Sums of squares for a spin-½ chain with XIZ, ZIX and XX terms

Each site n ∈ ℤ has a spin ½, with Pauli matrices Xₙ, Yₙ, Zₙ, and

H = Σₙ [−XₙZₙ₊₂ − ZₙXₙ₊₂ − 0.5 XₙXₙ₊₁].

Bound the ground-state energy per site, e, by writing H as a constant plus squares.

Bounds are rounded outwards (lower ones down, upper ones up), but values after ≈ are rounded to the nearest. Gaps come from the printed numbers.

Term by term, e ≥ −2.5. Anticommuting terms do better, with a term shared among its translates where that helps: (−0.5X₁Z₃ − 0.5X₃Z₅)² = 0.5 and (−Z₁X₃ − 0.5X₁X₂)² = 1.25, so e ≥ −√0.5 − √1.25 ≥ −1.826.

A square A†A has a nonnegative mean, and a Pauli string's lies in [−1, 1]. Write ≃ for equality once summed over translates.
A = 3 − 2Z₁X₃ − 2Z₃X₅ has A†A = 17 − 12Z₁X₃ − 12Z₃X₅ ≃ 17 − 24Z₁X₃.
B = 4 − 2X₃X₄ − 3X₁Z₃ − X₃Z₅ has B†B = 30 − 16X₃X₄ + 4X₄Z₅ − 24X₁Z₃ − 8X₃Z₅ ≃ 30 − 16X₁X₂ + 4X₁Z₂ − 32X₁Z₃.
The summand of H is then ≃ (1/24) A†A + (1/32) B†B − 79/48 − (1/8) X₁Z₂, so e ≥ −79/48 − 1/8 = −85/48 ≈ −1.7708.

A better choice:
C = 12 + 2iY₁ − 2iY₃ − 5X₂X₃ − 2Z₂X₃ − 2X₁Z₃ − 6Z₁X₃ − 7Z₃X₅ has C†C = 270 + 60Z₁X₂ + 24Z₁Z₂ − 120X₂X₃ − 20X₂Z₃ − 48Z₂X₃ − 8Z₂Z₃ − 16X₁X₃ − 48X₁Z₃ + 16Y₁Y₃ − 144Z₁X₃ − 16Z₁Z₃ + 28X₃X₅ − 168Z₃X₅ + 28X₁X₅ ≃ 270 − 120X₁X₂ − 20X₁Z₂ + 12Z₁X₂ + 16Z₁Z₂ + 12X₁X₃ − 48X₁Z₃ + 16Y₁Y₃ − 312Z₁X₃ − 16Z₁Z₃ + 28X₁X₅.
D = 12 − iY₁ + 2iY₃ − Z₂Z₃ − X₃X₄ − 11X₁Z₃ + 2Y₁Y₃ − 9X₃Z₅ + 2Z₃X₅ has D†D = 361 + 22X₁Z₂ − 4Z₂X₃ − 24Z₂Z₃ − 24X₃X₄ + 4Z₃X₄ + 18X₄Z₅ − 44X₁X₃ − 264X₁Z₃ + 44Y₁Y₃ − 44Z₁X₃ − 22Z₁Z₃ + 8X₃X₅ − 216X₃Z₅ − 36Y₃Y₅ + 48Z₃X₅ + 36Z₃Z₅ − 4Z₂X₅ − 44X₁X₅ ≃ 361 − 24X₁X₂ + 40X₁Z₂ − 24Z₁Z₂ − 36X₁X₃ − 480X₁Z₃ + 8Y₁Y₃ + 4Z₁X₃ + 14Z₁Z₃ − 4Z₁X₄ − 44X₁X₅.
E = 4 + iY₁ − iY₃ − 2X₂X₃ − Z₂X₃ − X₃X₄ − 2Y₁Y₃ − 2Z₃X₅ has E†E = 32 − 16X₂X₃ − 4X₂Z₃ − 8Z₂X₃ − 2Z₂Z₃ − 8X₃X₄ − 2Z₃X₄ − 18Y₁Y₃ + 4X₂X₄ + 2Z₂X₄ + 4X₃X₅ − 16Z₃X₅ ≃ 32 − 24X₁X₂ − 4X₁Z₂ − 10Z₁X₂ − 2Z₁Z₂ + 8X₁X₃ − 18Y₁Y₃ − 14Z₁X₃.
The summand of H is then ≃ 0.00307 C†C + 0.00178 D†D + 0.0035 E†E − 1.58348 − 0.00488 X₁X₂ + 0.0042 X₁Z₂ − 0.00184 Z₁X₂ + 0.0006 Z₁Z₂ − 0.00076 X₁X₃ + 0.00176 X₁Z₃ − 0.00036 Y₁Y₃ − 0.00028 Z₁X₃ + 0.0242 Z₁Z₃ + 0.00712 Z₁X₄ − 0.00764 X₁X₅, so e ≥ −1.63712, after subtracting the sizes of the leftover strings.

Matrix-product states of bond dimension χ give e ≤ −1.360 (χ = 2), −1.442 (χ = 4) and −1.444 (χ = 8 to 32). From its unrounded means, the best has ⟨C†C⟩ = 18.6, ⟨D†D⟩ = 37 and ⟨E†E⟩ = 3.9. With their weights these contribute 0.057 + 0.066 + 0.014 = 0.137 to its excess of about 0.193 over −1.63712, and the leftover strings the rest. The best product state found has −1.281, which puts the correlation energy at about 0.163. Gaps to −1.444 below are fractions of that.

A semidefinite program finds the best squares built from all strings, of limited length, in a window of sites, with leftover terms of H bounded by their size:

most factors | most sites spanned | window | strings | e ≥ | gap | time
1 | 1 | 4 | 13 | −2.272 | 508% | 0.02 s
1 | 1 | 12 | 37 | −2.272 | 508% | 0.03 s
2 | 2 | 4 | 40 | −2.032 | 361% | 0.03 s
2 | 2 | 10 | 112 | −2.022 | 355% | 0.1 s
2 | 3 | 6 | 100 | −1.538 | 58% | 0.1 s
3 | 3 | 4 | 112 | −2.032 | 361% | 0.07 s
3 | 3 | 6 | 208 | −1.522 | 48% | 0.7 s
2 | 3 | 10 | 184 | −1.499 | 34% | 1 s
3 | 3 | 8 | 304 | −1.504 | 37% | 4 s
3 | 4 | 6 | 397 | −1.504 | 37% | 4 s

So −1.499 ≤ e ≤ −1.444. The lower bound comes from the row (2, 3, 10), by a separate certificate that is not printed.

uncertified mean | best row's optimum | trial state
XₙZₙ₊₂ | 0.645 | 0.604
ZₙXₙ₊₂ | 0.645 | 0.604
XₙXₙ₊₁ | 0.419 | 0.471
XₙZₙ₊₁ | 0.319 | 0.372
ZₙXₙ₊₁ | 0.319 | 0.372
ZₙZₙ₊₁ | 0.301 | 0.329
XₙXₙ₊₂ | 0.262 | 0.360
YₙYₙ₊₂ | 0.369 | 0.297
ZₙZₙ₊₂ | 0.103 | 0.174